The N2–N3 midpoint density in methylhydrazine from density matrices under an energy cap

Methylhydrazine, CH₆N₂, has the SMILES CNN, whose order numbers its heavy atoms. The conformer taken has these (x, y, z) in Å: C1 (0.04, −0.15, −1.04), N2 (0.06, 0.67, 0.17), N3 (−0.16, −0.23, 1.33), H on C1 (0.96, −0.73, −1.10), H on C1 (0.01, 0.52, −1.91), H on C1 (−0.82, −0.84, −1.08), H on N2 (−0.79, 1.23, 0.16), H on N3 (0.66, −0.85, 1.31), H on N3 (0.03, 0.37, 2.14). Ĥ is the Coulomb Hamiltonian of 8 electrons (18 more are frozen) in 8 orbitals: 10a² 11a² 12a² 13a² of Hartree–Fock (RHF) in cc-pVDZ, and the span of their 4 most occupied MP2 natural virtuals. Its rounded integrals define a finite-basis problem, not the continuum one. Energies are in mEh, with totals counted from E(RHF) = −150.212 Eh. The Fock levels are 10a −532, 11a −511 (40% on H), 12a −490 (46% on N3), 13a −347 (52% on N2), 14a 556 (48% on N2), 15a 666 (47% on C1), 16a 896 and 17a 1013. Percentages are uncertified weights of orbitals on atoms (all H together) and, below, of vectors in excitations i → a of the RHF determinant (only the largest are listed).

ψ is the lowest of 1764 ¹A states (in C₁), and A is the N2–N3 midpoint density, the density of all electrons halfway between those nuclei (in a₀⁻³). Operators are projected on these states. Enclose ⟨A⟩ in ψ by semidefinite programs over the 1108 elements of the one- and two-electron density matrices, given the electron number N, the spin S and an upper bound U on the energy. Bounds are rounded outwards. Widths are taken from the printed bounds; other table entries, intermediate steps and diagnostics use unrounded values.

The one-electron matrix of A has the rounded eigenvalues 0 (×7), 0.04724, and the frozen electrons add 0.20024. Filling the unrounded ones from either end with 4 pairs gives A₋ = 0.2002 ≤ A ≤ A₊ = 0.2948. Shell by shell, RHF gives 0.20024 (frozen electrons) + 2×0.00149 (10a) + 2×0.03541 (11a) + 2×0.00003 (12a) + 2×0.00478 (13a) ≈ 0.2837. Every state has ⟨O†O⟩ ≥ 0 for O ~ aa (D), a†a† (Q) and a†a (G), and ⟨O†O + OO†⟩ ≥ 0 for aaa (T1). For O ~ a†a that keep its spin and spatial symmetry, the eigenstate ψ also obeys 28 Brillouin equations ⟨[Ĥ, O]⟩ = 0 (B) and, being the lowest, stability, ⟨[O†, [Ĥ, O]]⟩ ≥ 0 (St). So ⟨A⟩ lies between the extremes of A over all density matrices that pass these tests and have ⟨Ĥ⟩ ≤ U; no gap is needed. With U = −36.41, from full CI, verified dual solutions give these intervals, whose widths are in units of 0.000359, the distance from RHF's 0.283670 to the uncertified true 0.283311:
conditions | largest block | seconds | energy ≥ | ⟨A⟩ | width
D and occupations ≤ 2 | 36 | 2.0 | −1580 | [0.2002, 0.2948] | 260
DQ | 36 | 2.8 | −160 | [0.2635, 0.2925] | 81
DQG | 64 | 4.8 | −39.7 | [0.2807, 0.2856] | 14
DQG + B | 64 | 5.1 | −39.7 | [0.28268, 0.28361] | 2.6
DQG + T1 | 168 | 12 | −37.7 | [0.2817, 0.2847] | 8.4
DQG + T1 + B | 168 | 11 | −37.7 | [0.28298, 0.28351] | 1.5

B removes 81% of the DQG width. It cannot raise the energy bound, since the relaxed set is closed under orbital rotations. T1 takes the distance from that bound to U from 3.29 to 1.29, for which a square-root law predicts a width of 0.0049×√(1.29/3.29) ≈ 0.0031; it is 0.003. Keeping occupations between 0 and 2, DQG + B gives [0.2824, 0.2837] without D, [0.2824, 0.2837] without Q and [0.2710, 0.2849] without G.

On states of this N and S, with the squares O†O sorted by O's spin, the DQG certificates read, with rounded multipliers, A − 0.2807 ⪰ 0.000393(U − Ĥ) + squares, whose mean in ψ includes 38% from singlet G, 25% from triplet G and 24% from triplet D; and 0.2856 − A ⪰ 0.000328(U − Ĥ) + squares, whose mean in ψ includes 37% from singlet G, 25% from triplet G and 24% from triplet D. DQG's extreme one-electron density matrices (uncertified) differ most in:
element | of A | at the minimum | in ψ | at the maximum
11a–16a | 0.01355 | −0.069 | −0.002 | 0.064
13a–16a | 0.00498 | −0.028 | −0.001 | 0.026
10a–16a | 0.00278 | −0.013 | 0.001 | 0.014
11a–17a | 0.00281 | −0.013 | −0.001 | 0.011
The minimum has |⟨[Ĥ, O]⟩| = 150 for the rotation of 11a into 16a, and a violated doublet T1 condition, led by a(10a) a(17a) a(13a). The maximum has |⟨[Ĥ, O]⟩| = 150 for the rotation of 11a into 16a, and a violated doublet T1 condition, led by a(10a) a(17a) a(13a).

Looser caps give these intervals, beside the extremes over genuine states under the same cap:
cap U | all ¹A states (uncertified) | DQG | DQG + B | DQG + B + St
none | – | [0.2002, 0.2948] | [0.2002, 0.2948] | [0.2203, 0.2919]
0 (RHF) | [0.2743, 0.2899] | [0.2738, 0.2902] | [0.2800, 0.2841] | [0.2800, 0.2841]
−35.7 (CISD) | [0.2822, 0.2844] | [0.2805, 0.2858] | [0.2826, 0.2837] | [0.2826, 0.2837]
−36.41 (full CI) | [0.28319, 0.28343] | [0.2807, 0.2856] | [0.28268, 0.28361] | [0.28268, 0.28361]

Under the RHF and CISD caps, DQG + B gives a narrower interval than perfect knowledge of which density matrices belong to states would. With no cap, B and St leave 76% of DQG's interval, and B alone 100%. The RHF value, 0.2836697, is first excluded by DQG + B, and DQG + T1 + B proves that correlation in this space lowers ⟨A⟩ by 0.00015 to 0.00069 a₀⁻³.